Two-sided Dirac bounds for a muon bound to a uniformly charged Ge nucleus

In the continuum in three dimensions (ħ = c = 1, unit mass), the radial Dirac equations are G′ + κG/r = (1 + E − V)F and F′ − κF/r = (1 − E + V)G, with V = −0.234(3 − r²/7.29)/5.4 for r < 2.7 and −0.234/r beyond. This models a fixed nucleus with Z = 32, with rounded parameters and no other forces, and mc² is taken as 105.7 MeV. Bound the lowest level above −1 for κ = −1 (1s1/2), κ = −2 (2p3/2) and κ = 1 (2p1/2). Errors are relative to the binding energy 1 − E.

Bounds are rounded outwards (lower ones down, upper ones up). Errors come from the printed numbers.

Eliminating F shows that Q = ∫[(G′ + κG/r)²/(1 + E − V) + (1 − E + V)G²] dr vanishes on an eigenfunction. Its denominator is positive for E > −1, as V ≤ 0. Completing the square with any guess y(r) for −F/G gives Q ≥ ∫(1 + y²)(L − E)G² dr, where L = V + (1 − y² + y′ − 2κy/r)/(1 + y²). So E ≥ inf L. Since Q falls as E rises, any G with Q < 0 at a trial energy under 1 puts a level below it (Talman's minimax). Averages are taken in G². From a simple start, and with coefficients from convex optimization, each step adds the term that does best and can be rounded and proved in interval arithmetic, with near ties going to the shorter formula. A few of the others, picked by rank, are compared with it, using unrounded and uncertified optima. The tables give L at a few radii, the lower bound's error, and the time to round and prove it. Errors are measured from the middle of a validated node count's interval.

Take κ = −1 (1s1/2). As V ≥ −0.234/r, E ≥ √(1 − 0.234²) ≥ 0.9722 (17%).
1. With y = 0.118, L = V + (0.986076 + 0.236/r)/1.013924 ≥ 0.972, tightest at r ≈ 2.7.
2. Adding r/√(4 + r²) removes 66% of the error. That gain would be 84% as large with r e^(−r) and under 1% with 1/(2 + r). The constant drops out. With y = 0.112r/√(4 + r²), y′ + 2y/r = 0.224(6 + r²)/(4 + r²)^(3/2) and L ≥ 0.9748, tightest at r ≈ 2.6 and 15.
A node count gives 0.97623126 < E < 0.97623127.
step | L(1) | L(3.4) | L(6.6) | L(11) | L(20) | error | time
1 | 1.0812 | 0.9722 | 0.9723 | 0.9724 | 0.9725 | 18% | 20 ms
2 | 1.0108 | 0.9762 | 0.9753 | 0.9748 | 0.9748 | 6.0% | 80 ms
G = r e^(−0.19r) has ⟨V⟩ ≈ −0.0413430 and ⟨0.19²/(1.97655 − V)⟩ ≈ 0.0178929, whose sum is below −0.02345, so E ≤ 0.97655 (1.3%). G = r e^(−0.218√(r² + 6.25)) has ⟨V⟩ ≈ −0.042976517 and ⟨(0.218r/√(6.25 + r²))²/(1.9762362 − V)⟩ ≈ 0.019212647, whose sum is below −0.0237638, so E ≤ 0.9762362 (0.021%). The Schrödinger equation gives about 0.976362, rest mass included, which these bounds exclude even without the node count.

Take κ = −2 (2p3/2). As V ≥ −0.234/r, E ≥ √(1 − (0.234/2)²) ≥ 0.9931319 (0.080%).
1. With y = 0.058702, y′ + 4y/r = 0.234808/r and L ≥ 0.9931318, tightest at r = ∞.
A node count gives 0.993137400 < E < 0.993137401.
step | L(5) | L(12) | L(20) | L(31) | L(50) | error | time
1 | 0.9931321 | 0.9931320 | 0.9931319 | 0.9931319 | 0.9931319 | 0.082% | 20 ms
G = r² e^(−0.12r) has ⟨V⟩ ≈ −0.014033903 and ⟨0.12²/(1.9931405 − V)⟩ ≈ 0.007174377, whose sum is below −0.0068595, so E ≤ 0.9931405 (0.045%). G = r^2.01 e^(−0.118r) has ⟨V⟩ ≈ −0.0137319583 and ⟨(0.01/r − 0.118)²/(1.99313766 − V)⟩ ≈ 0.0068696150, whose sum is below −0.00686234, so E ≤ 0.99313766 (0.0038%).

Take κ = 1 (2p1/2).
1. With y = −1.413/r + 0.056, y′ − 2y/r = 4.239/r² − 0.112/r and L ≥ 0.99283, tightest at r ≈ 16.
2. Adding r/(25 + r²) removes 92% of the error. That gain would be 99.9% as large with 1/(1 + r). With y = −1.413/r + 0.0589 − 0.072r/(25 + r²), y′ − 2y/r = 4.239/r² − 0.1178/r + 0.072(25 + 3r²)/(25 + r²)² and L ≥ 0.993033, tightest at r ≈ 9.0 and 29.
3. Adding r e^(−0.5r) removes 34% of the error. That gain would be 74% as large with 1/(2 + r). With y = −1.41/r + 0.05883 − 0.0754r/(25 + r²) − 0.0019r e^(−0.5r), y′ − 2y/r = 4.23/r² − 0.11766/r + 0.0754(25 + 3r²)/(25 + r²)² + 0.00095(2 + r)e^(−0.5r) and L ≥ 0.993039, tightest at r ≈ 7.1 and 21.
A node count gives 0.993050444 < E < 0.993050445.
step | L(5) | L(12) | L(20) | L(30) | L(50) | error | time
1 | 0.99549 | 0.99293 | 0.99287 | 0.99302 | 0.99324 | 3.2% | 0.1 s
2 | 0.993312 | 0.993039 | 0.993036 | 0.993033 | 0.993040 | 0.25% | 0.3 s
3 | 0.993116 | 0.993045 | 0.993040 | 0.993042 | 0.993052 | 0.16% | 0.3 s
G = r² e^(−0.12r) has ⟨V⟩ ≈ −0.0140339031 and ⟨(3/r − 0.12)²/(1.99305141 − V)⟩ ≈ 0.0070853106, whose sum is below −0.00694859, so E ≤ 0.99305141 (0.014%). G = r^1.97 e^(−0.118r) has ⟨V⟩ ≈ −0.0140096575 and ⟨(2.97/r − 0.118)²/(1.99305083 − V)⟩ ≈ 0.0070604844, whose sum is below −0.00694917, so E ≤ 0.99305083 (0.0055%).

Without the node counts, the best bounds above put E(−2) − E(−1) between 1.78 and 1.94 MeV, and E(1) − E(−2) between −0.0105 and −0.0085 MeV, which fixes the sign of this spin–orbit splitting.